A moment bootstrap for the t–J model on the square lattice with diagonal bonds at n = 1/3

Spin-½ electrons move on an infinite two-dimensional lattice, and the operators c are projected so that no site is doubly occupied. The bond vectors, in the lattice basis, are of two types:
  α (sides): (1,0), (0,1), with t = −1, J = 0.2
  β (diagonals): (1,1), (1,−1), with t = −0.5, J = 0.05
Each site has eight bonds.

  H = Σ_bonds [−t T_ij + J(S_i·S_j − (1/4) n_i n_j)],

with T_ij = Σ_σ (c†_iσ c_jσ + h.c.), n_i = n_i↑ + n_i↓ and S_i the spin at i. There are n = 1/3 electrons per site, and e is the ground-state energy per site. Which families of operators raise the lower bound on e most?

Bounds on e are rounded outwards (lower ones down, upper ones up), and a tiny safety margin can shift even round values. Gaps and percentages come from the rounded bounds.

For any operators O_a, the matrix ⟨O_a† O_b⟩ is positive semidefinite. The expectation values (moments) of a ground state averaged over the symmetries of H obey this. So the least energy of all symmetric moments that do, and that have the given density, is a lower bound, which a sum of squares certifies. Sites are named by position, so 10 is the site at (1,0). The equation of motion
  [c↑(11), H] = 0.5 [c↑(00) + c↑(02) + c↑(20) + c↑(22)] + [c↑(01) + c↑(10) + c↑(12) + c↑(21)] − 0.0125 [n(00) + n(02) + n(20) + n(22)] c↑(11) + 0.025([S(00) + S(02) + S(20) + S(22)]·σ c(11))↑ − 0.25 n(11) [c↑(00) + c↑(02) + c↑(20) + c↑(22)] + 0.5(S(11)·σ [c(00) + c(02) + c(20) + c(22)])↑ − 0.05 [n(01) + n(10) + n(12) + n(21)] c↑(11) + 0.1([S(01) + S(10) + S(12) + S(21)]·σ c(11))↑ − 0.5 n(11) [c↑(01) + c↑(10) + c↑(12) + c↑(21)] + (S(11)·σ [c(01) + c(10) + c(12) + c(21)])↑
suggests which O to try, with σ the Pauli matrices.

Positive density matrices on single bonds, kept throughout, give e ≥ −2.0001. At that optimum the amplitudes g = ⟨c†_i↑ c_j↑⟩ around a site have Σg² = 8 × 0.1667² ≈ 0.222, above Pauli's limit ⟨n↑⟩(1 − ⟨n↑⟩) = 0.167 × 0.833 ≈ 0.139. Operators are taken from windows: those of radius 0 to 3, counted in bonds, around the sites 00 01 02 10 11 hold 5, 19, 41 and 71 sites. Taking as O every c_i and c†_i in the largest window gives −0.7704. That optimum has Σg² = 4 × 0.074² + 4 × 0.019² ≈ 0.023. The site is empty, spin up or spin down with probabilities 0.667, 0.1665 and 0.1665, and Cauchy–Schwarz limits Σg² to 0.667 × 0.1665 ≈ 0.111. With windows of radius 0, 1, 2 and 3 this bound is −0.8001, −0.7897, −0.7794 and −0.7704.

Upper bounds come from trial states. Uncorrelated sites, filled at random, have energy −1/72. A Fermi sea with one fixed spin direction on each site (a net spin of 0.17 per site) gives e ≤ −0.6347. Separate strips holding 13/16 of the bonds, in matrix-product states of bond dimension 50, give e ≤ −0.5860. A gap is the distance from a lower bound to −0.6347, relative to the energy −1/72 + 0.6347 ≈ 0.6208 gained over the uncorrelated sites.

Each round now tries every remaining family and keeps the best. One-site operators fill the window of radius 1, and the others that of radius 0, which has 8 bonds. Here a pair i, j is a bond; a triple i, j, k is any three connected sites; l is two bonds from i; ñ_i = n_i − 2/3. Adjoints and all spin components are included. The 4-site ρ is the density matrix of the sites 00 01 10 11. Trials above a size limit were skipped. Each entry is the rise of the rounded lower bound, in percent of the distance 0.1357 from −0.7704 to the upper bound, and 0 stands for anything under 0.05.
family | new moments at first | round 1 | round 2 | round 3 | round 4 | round 5
{n_i, S_i, c†_i c_j} | 86 | 42.0 | 4.0 | 0 | 0 | 0
c_i c_j | 23 | 0 | 0 | 0 | 0 | 0
ñ_i c_j | 128 | 25.1 | 7.1 | 0.8 | kept | kept
S_i c_j | 149 | 54.3 | kept | kept | kept | kept
S_i S_j | 20 | 4.1 | 0 | 0 | 0 | 0
c†_i c_j c_k | 1136 | 19.5 | 11.9 | kept | kept | kept
ñ_i ñ_j c_k | 540 | 20.3 | 4.9 | not tried | not tried | not tried
c_i c_j c_k | 194 | 0 | 0 | 0.2 | 0 | 0
c†_i c_l | 4 | 0 | 0 | 0 | 0 | 0
ñ_i c_l | 111 | 0 | 0 | 0.2 | 0.2 | kept
S_i c_l | 114 | 0 | 0.2 | 0.1 | 0.1 | 0.1
4-site ρ | 22 | 38.0 | 4.7 | 0.1 | 0 | 0
Most of what {n_i, S_i, c†_i c_j} offered in round 1 is also supplied by S_i c_j. Most of what 4-site ρ offered in round 1 is also supplied by S_i c_j.

In the ladder each row adds to those above it. The last columns are some uncertified means at one optimum. Sums and limits use their unrounded values.
added | moments | largest matrix | seconds for this solve alone | lower bound | gap | T_ij on α | S_i·S_j on α | n_i n_j on α | T_ij on β | S_i·S_j on β | Σg² | its Cauchy–Schwarz limit
bonds only | 7 | 2 | <0.1 | −2.0001 | 220% | −0.667 | 0.000 | 0.000 | −0.667 | 0.000 | 0.222 | 0.111
c_i | 48 | 71 | 0.1 | −0.7704 | 22% | −0.296 | −0.139 | 0.185 | −0.075 | −0.222 | 0.023 | 0.111
S_i c_j | 197 | 87 | 0.3 | −0.6967 | 10% | −0.345 | −0.024 | 0.140 | 0.029 | −0.054 | 0.030 | 0.111
c†_i c_j c_k | 1293 | 141 | 4 | −0.6806 | 7.4% | −0.355 | −0.022 | 0.067 | 0.052 | −0.045 | 0.032 | 0.111
ñ_i c_j | 1400 | 157 | 6 | −0.6795 | 7.2% | −0.354 | −0.019 | 0.065 | 0.049 | −0.039 | 0.032 | 0.111
ñ_i c_l | 1496 | 161 | 7 | −0.6792 | 7.2% | −0.355 | −0.018 | 0.066 | 0.050 | −0.038 | 0.032 | 0.111
S_i c_l | 1592 | 165 | 8 | −0.6790 | 7.1% | −0.355 | −0.018 | 0.066 | 0.052 | −0.038 | 0.032 | 0.111
all the others at once | 2194 | 192 | 14 | −0.6786 | 7.1% | −0.356 | −0.017 | 0.067 | 0.053 | −0.034 | 0.032 | 0.111
A spin with eight neighbours has Σ_j S_i·S_j ≥ −2.5. In the row 'c_i', a site holds a spin with probability 0.333, which allows −0.833, yet the sum is −1.444. The later rows respect this to 0.01.

From the bound −0.6790 after round 5, leaving out S_i c_j costs 0.0389; c_i costs 0.0322; c†_i c_j c_k costs 0.0073; ñ_i c_j costs 0.0011; ñ_i c_l costs 0.0004; S_i c_l costs 0.0002.

The gap 0.0439 of the best bound splits among the terms of H by the difference of their uncertified means:
term | coefficient per site | mean in the bound | in the best trial state | part of the gap
T_ij on α bonds | 2 | −0.3559 | −0.3240 | 0.0638
S_i·S_j on α bonds | 0.4 | −0.0173 | 0.0212 | 0.0154
n_i n_j on α bonds | −0.1 | 0.0666 | 0.0849 | −0.0018
T_ij on β bonds | 1 | 0.0529 | 0.0132 | −0.0397
S_i·S_j on β bonds | 0.1 | −0.0344 | 0.0278 | 0.0062
n_i n_j on β bonds | −0.025 | 0.1045 | 0.1111 | −0.0002
These approximate parts add up to 0.0437.

Result: −0.6786 ≤ e ≤ −0.6347, a gap of 7.1%.